Laser alignment of dichlorodifluoromethane at 200 GW/cm²

Treat dichlorodifluoromethane (SMILES FC(F)(Cl)Cl) as a rigid rotor with polarizabilities 8, 6.26 and 5.61 Å³ along its principal axes of inertia a, b and c (B3LYP/def2-SVPD), in a linearly polarized, nonresonant laser. With no angular momentum about the polarization, a state is a function of the polarization's direction n = (x, y, z) in that frame. In GHz, with L = −i n×∇ on the unit sphere, rounded rotational constants, a coupling of 0.3163 per Å³·GW/cm² and an isotropic shift dropped,

H = 4.09 L_x² + 2.59 L_y² + 2.19 L_z² − 151x² − 41y².

Ignoring nuclear spin, bound the ground level E, the distance δ to the lowest level that is odd under n → −n, and the alignment ⟨x²⟩. All claims are about this model, not about experiment.

Bounds, including derived ones, are rounded outwards (lower ones down, upper ones up). Percentages come from the printed numbers.

Write X = x², Y = y² and Z = z², so that X + Y + Z = 1. Since ‖(iL_x − w·yz)ψ‖² ≥ 0, L_x² ≥ w(Z − Y) − w²YZ for any real w, and cyclically for the other axes. The choices w = (−0.82, 7.06, −6.55) give

4.09 L_x² ≥ −3.3538(Z − Y) − 2.750116YZ,
2.59 L_y² ≥ 18.2854(X − Z) − 129.094924ZX,
2.19 L_z² ≥ −14.3445(Y − X) − 93.956475XY,

so H ≥ U ≈ −118.37X − 51.991Y − 21.639Z − 2.75YZ − 129.095ZX − 93.956XY. A quadratic on a triangle is lowest at a corner, or at a stationary point of an edge or of the inside. The corners give −118.370, −51.991 and −21.639, and the stationary points −120.399 at (0.875, 0, 0.125) and −120.394 at (0.853, 0.147, 0). Hence E ≥ −120.40, where the potential alone gives −151.

The table shows what each square is worth, with the other w's optimized again. If the w's add to zero, U is the local energy of the exponential of a quadratic form, as in Barta's method. Slack is the distance to the best upper bound below, −118.19426648, relative to the zero-point energy 32.8.

choice | bound | slack
all three free | −120.40 | 6.7%
sum zero: (−0.575, 7.1, −6.525) | −120.41 | 6.8%
without 4.09 L_x² | −120.43 | 6.8%
without 2.59 L_y² | −134.5 | 50%
without 2.19 L_z² | −130.8 | 38%

Here the third free parameter gains almost nothing over Barta's form.

From above, |x|⁶ has ⟨x²⟩ = 13/15 and energy 4.78·36/11 − 151·13/15 − 41/15, so E ≤ −117.95, too high by 0.74% of the zero-point energy. To converge, keep the spherical harmonics of one parity up to degree J (Ritz's upper bound), and among the rest replace the potential by −151. That lowers H and leaves only degree J + 2 coupled, while higher degrees lie above 2.19(J + 4)(J + 5) − 151.

J (even, odd) | E | odd level | δ | time
0, 1 | [−155, −64] | [−146, −94] | [−82, 61] | 8 ms
2, 3 | [−134, −108] | [−123.4, −114.8] | [−16, 20] | 9 ms
4, 5 | [−119.3, −117.2] | [−118.35, −117.95] | [−1.2, 1.4] | 10 ms
6, 7 | [−118.216, −118.150] | [−118.1952, −118.1861] | [−0.046, 0.030] | 20 ms
8, 9 | [−118.1946, −118.1934] | [−118.19279, −118.19267] | [0.0006, 0.0020] | 30 ms
10, 11 | [−118.1942680, −118.1942586] | [−118.19276058, −118.19275987] | [0.001498, 0.001509] | 40 ms
12, 13 | [−118.19426650, −118.19426644] | [−118.19276048, −118.19276047] | [0.00150596, 0.00150603] | 60 ms
14, 15 | [−118.19426649, −118.19426648] | [−118.19276048, −118.19276047] | [0.00150600, 0.00150602] | 100 ms

This passes the three squares at J = 4. Without the laser δ would be 4.78, so it is now 0.00032 of that. E is concave in the coefficient 151 of −x², with slope −⟨x²⟩. It is at least −116.4685 at 149 and −119.9223 at 153, and at most −118.1942 midway. So (−116.4685 + 118.1942)/2 ≤ ⟨x²⟩ ≤ (−118.1942 + 119.9223)/2, and the a axis of dichlorodifluoromethane has 0.8628 ≤ ⟨x²⟩ ≤ 0.8641. The last Ritz state has means (0.863, 0.071, 0.066) for (X, Y, Z), uncertified.

Gaps and ratios use the printed bounds unless stated. Intermediate decimals and uncertified values are each rounded from full precision.